A wire network of seven cells at flux 1/10 per square

· · 1 · ·
· 2 3 · ·
4 4 3 5 5
4 6 3 · 7

Equal digits mark the unit squares of one cell, and thin wires follow the cells' outlines. With f = 1/10 flux quanta per square, bound the lowest eigenvalue λ of (−i d/ds − a)², where a is the vector potential along a wire and junctions are Kirchhoff. In a superconductor, λ sets the Little–Parks shift of Tc.

Bounds are rounded outwards (lower ones down, upper ones up). Percentages come from the printed bounds.

From the picture's lower left corner, the junctions are at A(2, 3), B(3, 3), C(1, 2), D(2, 2), E(3, 2), F(2, 1), G(3, 1), H(4, 1), I(5, 1), J(1, 0), K(2, 0). A ring of length P whose flux is δ from an integer costs at least (2πδ/P)². Share out each wire's kinetic energy among rings:

cells enclosed | wires | P | flux | level | share | share×level ≥
1 | AB AB′ | 4 | 1/10 | π²/400 | 7/10 | 0.0172
2 | AC AD CD | 4 | 1/10 | π²/400 | 3/10 | 0.0074
5 | EG EI GH HI | 6 | 1/5 | π²/225 | 1/5 | 0.0087
6 | FJ FK JK | 4 | 1/10 | π²/400 | 2/5 | 0.0098
7 | HI HI′ | 4 | 1/10 | π²/400 | 3/5 | 0.0148
2, 4 | AC AD CJ DF FJ | 10 | 2/5 | 4π²/625 | 1/10 | 0.0063
3, 5 | AB AD BE DF EI FK GH GK HI | 12 | 1/2 | π²/144 | 1/5 | 0.0137
4, 6 | CD CJ DF FK JK | 8 | 2/5 | π²/100 | 1/5 | 0.0197
5, 7 | EG EI GH HI′ | 8 | 3/10 | 9π²/1600 | 2/5 | 0.0222
1, 2, 3 | AB′ AC BE CD DF EG FK GK | 12 | 1/2 | π²/144 | 1/10 | 0.0068
1, 3, 6 | AB′ AD BE DF EG FJ GK JK | 12 | 1/2 | π²/144 | 1/5 | 0.0137
2, 3, 6 | AB AC BE CD DF EG FJ GK JK | 12 | 1/2 | π²/144 | 1/10 | 0.0068
2, 4, 6 | AC AD CJ DF FK JK | 10 | 1/2 | π²/100 | 1/10 | 0.0098

No wire's shares may exceed 1 in all, and each wire collects share×level from every ring through it. The phase θ is for later.

wire | cells beside it | ℓ | θ = 2πf∫x dy | share used | cost per probability
AB | 1, 3 | 1 | 0 | 1 | 0.0172 + 0.0137 + 0.0068 = 0.0377
AB′ | 1 | 3 | −π/5 | 1 | 0.0172 + 0.0068 + 0.0137 = 0.0377
AC | 2 | 2 | −π/5 | 7/10 | 0.0074 + 0.0063 + 0.0068 + 0.0068 + 0.0098 = 0.0371
AD | 2, 3 | 1 | −2π/5 | 9/10 | 0.0074 + 0.0063 + 0.0137 + 0.0137 + 0.0098 = 0.0509
BE | 3 | 1 | −3π/5 | 3/5 | 0.0137 + 0.0068 + 0.0137 + 0.0068 = 0.0410
CD | 2, 4 | 1 | 0 | 7/10 | 0.0074 + 0.0197 + 0.0068 + 0.0068 = 0.0407
CJ | 4 | 4 | 0 | 2/5 | 0.0063 + 0.0197 + 0.0098 = 0.0358
DF | 3, 4 | 1 | −2π/5 | 1 | 0.0063 + 0.0137 + 0.0197 + 0.0068 + 0.0137 + 0.0068 + 0.0098 = 0.0768
EG | 3, 5 | 1 | −3π/5 | 1 | 0.0087 + 0.0222 + 0.0068 + 0.0137 + 0.0068 = 0.0582
EI | 5 | 3 | −π | 4/5 | 0.0087 + 0.0137 + 0.0222 = 0.0446
FJ | 4, 6 | 2 | −π/5 | 4/5 | 0.0098 + 0.0063 + 0.0137 + 0.0068 = 0.0366
FK | 3, 6 | 1 | −2π/5 | 1 | 0.0098 + 0.0137 + 0.0197 + 0.0068 + 0.0098 = 0.0598
GH | 5 | 1 | 0 | 4/5 | 0.0087 + 0.0137 + 0.0222 = 0.0446
GK | 3 | 2 | −3π/5 | 3/5 | 0.0137 + 0.0068 + 0.0137 + 0.0068 = 0.0410
HI | 5, 7 | 1 | 0 | 1 | 0.0087 + 0.0148 + 0.0137 = 0.0372
HI′ | 7 | 3 | π/5 | 1 | 0.0148 + 0.0222 = 0.0370
JK | 6 | 1 | 0 | 1 | 0.0098 + 0.0197 + 0.0137 + 0.0068 + 0.0098 = 0.0598

The cheapest wire bounds the whole, so λ ≥ 0.0358, set by CJ. From above, London's trial state has constant modulus. If its phase winds (0, 0, 1, 0, 0, 0, 0) times around the cells, its loop currents 2πj obey Kirchhoff's equations, with lengths as resistances and winding − flux as the source:

4j₁ − j₃ = −1/10
4j₂ − j₃ − j₄ = −1/10
−j₁ − j₂ + 8j₃ − j₄ − j₅ − j₆ = 1 − 3/10
−j₂ − j₃ + 8j₄ − 2j₆ = −3/10
−j₃ + 6j₅ − j₇ = −1/5
−j₃ − 2j₄ + 4j₆ = −1/10
−j₅ + 4j₇ = −1/10

Thus j ≈ (−0.006553, −0.015660, 0.073787, −0.036426, −0.026298, −0.024766, −0.031574), and Σj×(right side) ≈ 0.07569. Times 4π², over the total length 29, this gives λ ≤ 0.1031. The windings (0, 0, 0, 0, 0, 0, 0) give the next-lowest value, 0.1078.

Solving on each wire gives an exact count. The levels below k² number Σ⌊kℓ/π⌋ plus the negative pivots of the Hermitian matrix with diagonal Σ cot kℓ and off-diagonals −Σexp(iθ)/sin kℓ.

Here every kℓ is below π, so only the pivots count.

k | pivots, A to K | count
0.2789 | 9.49, 5.47, 5.04, 4.42, 4.71, 5.17, 5.55, 5.51, 0.205, 3.17, 0.0029 | 0
0.279 | 9.49, 5.47, 5.04, 4.42, 4.71, 5.17, 5.55, 5.51, 0.202, 3.15, −0.027 | 1

The count gives 0.077785 ≤ λ ≤ 0.077841. The rings reach 46% of that upper bound, and London's exceeds it by 32%.

The three methods at this and other fields:

flux f | rings' bound, best shares | λ | London's bound | windings
1/12 | 0.0301 | 0.0648 to 0.0649 | 0.0748 | (0, 0, 0, 0, 0, 0, 0)
1/10 | 0.0374 | 0.077785 to 0.077841 | 0.104 | (0, 0, 1, 0, 0, 0, 0)
1/6 | 0.0618 | 0.125 to 0.126 | 0.134 | (0, 0, 1, 1, 0, 0, 0)
1/4 | 0.0421 | 0.107 to 0.108 | 0.137 | (0, 0, 1, 1, 1, 0, 0)
1/3 | 0.0358 | 0.171 to 0.172 | 0.194 | (0, 0, 1, 1, 1, 0, 0)
5/12 | 0.0444 | 0.196 to 0.197 | 0.316 | (0, 0, 1, 2, 1, 0, 0)
1/2 | 0.0951 | 0.199 to 0.200 | 0.351 | (0, 0, 2, 2, 1, 0, 0)